A donor in a prolate valley and a parabolic well

The masses along x, y and z are 1, 1 and 5. In effective atomic units H = ½p_x² + ½p_y² + 0.1p_z² + 0.025z² − 1/r. Enclose E, the lowest level with L_z = m = 0 and even parity under z → −z, in the 3D continuum.

Bounds are rounded outwards (lower ones down, upper ones up), and each ε up to which W ≥ 0 is proved is rounded down. Gaps and percentages come from the printed numbers.

Without the attraction the spectrum starts at E₀ = 0.05, the zero-point energy of the well.

Lowering every inverse mass to 0.2 and dropping the harmonic term leaves a Coulomb level with n = 1, so E ≥ −1/(2·0.2·1²) ≥ −2.5000. The kinetic energy contains 0.1(p_x² + p_y² + p_z²) and 0.4(p_x² + p_y²). Each can take part of the charge, as a Coulomb problem in 3 and 2 dimensions with n ≥ 1 and 1/2. Shares in the ratio 0.2 : 0.2 give E ≥ −1/0.8 ≥ −1.2500. From above, the trial function e^(−λr) with nℓ = 1s has ⟨H⟩ = (11/30)λ² − λ + 0.025/λ², and λ = 1.4 gives E ≤ −0.6685.

To prove E ≥ ε, show that H − ε has no negative eigenvalue. For a share t of the kinetic energy, write H − ε = [t(p² + λ²)/2 − 1/r] + W. The bracket is diagonal in the Sturmians, which are Coulomb functions with the common exponent λ and ⟨1/r⟩ = 1. Its entries are tλn − 1, with n = radial nodes + ℓ + 1, so only the first few are negative. W is a sum of squares ‖Xψ‖². Projecting each Xψ on a few Sturmians can only lower it, and leaves a finite matrix (Bazley–Fox).

Take t = 0.2, λ = 3.2 and ε = −1.0241, so that W = 0.4(p_x² + p_y²) + 0.025z² + 0.0001. Drop the last term, which is positive. Let c₁ to c₈ be ψ's coefficients on (nℓ) = 1s, 2s, 3s, 3d, 4s, 4d, 5s, 5d. The bracket is nonnegative on all others, and on these it gives
  −0.36c₁² + 0.28c₂² + 0.92c₃² + 0.92c₄² + 1.56c₅² + 1.56c₆² + 2.2c₇² + 2.2c₈².
Projected on n ≤ 3, the term in p_x² + p_y² adds
  0.7680(c₁ + (√2/3)c₂ − (√3/3)c₃ + (√6/3)c₄ − (1/3)c₅ + (1/3)c₆)²
  + 0.8533(c₂ − (√2/2)c₅ + (√2/2)c₆)².
The term in z² adds
  7.629e-4(c₁ − (3√2/2)c₂ + √3 c₃ + √6 c₄ − (1/2)c₅ − c₆)²
  + 0.001907(c₂ − √6 c₃ − (4√3/5)c₄ + (3√2/2)c₅ + (9√2/5)c₆ − (√10/5)c₇ − (2√7/5)c₈)².
The sum has the diagonal 0.409, 1.31, 1.19, 1.44, 2.08, 2.09, 2.20, 2.20. Eliminating c₈ down to c₁ gives the pivots 2.20, 2.20, 2.09, 1.96, 1.41, 1.10, 0.874, 0.026. With no negative pivots, E ≥ −1.0241.

Now every square is projected on n ≤ N + 1 and ℓ ≤ max ℓ + 1. The upper bound is Rayleigh–Ritz's on n ≤ N, with its own λ, and both are checked in interval arithmetic.
N | max ℓ | functions | λ | t | lower | upper | gap/binding | seconds, given λ
1 | 0 | 1 | 3.5 | 0.17 | −1.04 | −0.66 | 0.45 | 0.09
2 | 1 | 2 | 3 | 0.19 | −1.01 | −0.66 | 0.42 | 0.09
3 | 2 | 4 | 2.9 | 0.19 | −0.832 | −0.765 | 0.080 | 0.09
5 | 4 | 9 | 2.9 | 0.19 | −0.801 | −0.7827 | 0.022 | 0.1
7 | 6 | 16 | 4 | 0.1 | −0.7919 | −0.7858 | 0.0073 | 0.08
10 | 9 | 30 | 4 | 0.1 | −0.7890 | −0.78672 | 0.0027 | 0.1
14 | 13 | 56 | 5 | 0.065 | −0.78760 | −0.786960 | 7.6e-4 | 0.1
20 | 17 | 108 | 6 | 0.045 | −0.78719 | −0.787002 | 2.2e-4 | 0.1
28 | 21 | 198 | 8 | 0.025 | −0.787061 | −0.7870081 | 6.3e-5 | 0.2
40 | 27 | 378 | 10 | 0.016 | −0.787024 | −0.7870094 | 1.7e-5 | 0.5
55 | 35 | 684 | 15 | 0.0074 | −0.7870137 | −0.7870096 | 4.9e-6 | 1
The binding energy obeys 0.8370096 ≤ E₀ − E ≤ 0.8370137, and relative gaps use its lower end. The earlier lower bounds fall short of the best upper one by 205% (heaviest mass), 55% (split charge) and 28% (the worked projection).

At N = 28 and ε = −0.787061, W = 0.4875(p_x² + p_y²) + 0.0875|p_z − ½iz|² + 0.003125z² + 0.030811. Without the term in p_x² + p_y², the bound is −8.9; without |p_z − ½iz|², the bound is −1.14; without z², the bound is −0.78757.

Keeping only the lowest angular momenta, at N = 28 and the same λ, with t searched afresh:
max ℓ | its weight in ψ at N = 55 (uncertified) | lower | upper
0 | 0.9064 | −1.08 | −0.66
2 | 0.0854 | −0.808 | −0.770
4 | 0.0074 | −0.7890 | −0.7848
6 | 6.9e-4 | −0.78728 | −0.78674
8 | 6.9e-5 | −0.787086 | −0.786976

At N = 28 and λ = 8, a small t leaves more Sturmians with tλn < 1, and a large t makes W ≥ 0 fail sooner:
t | 1/(tλ) | W ≥ 0 is proved up to ε = | lower
0.003 | 41.7 | −0.0468 | none found
0.006 | 20.8 | −0.1435 | none found
0.01 | 12.5 | −0.2725 | −0.78725
0.025 | 5.00 | −0.7563 | −0.787061
0.05 | 2.50 | −1.5625 | −1.563

The best Ritz function's moments (uncertified), with the first trial's in brackets, are ⟨1/r⟩ ≈ 1.59 (1.40), ⟨x² + y²⟩ ≈ 1.12 (1.02), ⟨z²⟩ ≈ 0.160 (0.510), ⟨p_x² + p_y²⟩ ≈ 1.21 (1.31) and ⟨p_z²⟩ ≈ 1.94 (0.653).

Other levels, bounded the same way:
sector | level | lower | upper | level − E ≥ | ≤
m = 1, even in z | 1 | −0.13743 | −0.13742 | 0.64957 | 0.64960
m = 2, even in z | 1 | −0.02704 | −0.02701 | 0.75996 | 0.76001

Varying the coefficient of z²:
coefficient of z² | E₀ | binding at least | at most
0.004 | 0.02 | 0.81042 | 0.81044
0.016 | 0.04 | 0.82845 | 0.82848
0.025 | 0.05 | 0.83700 | 0.83702
0.064 | 0.08 | 0.86091 | 0.86094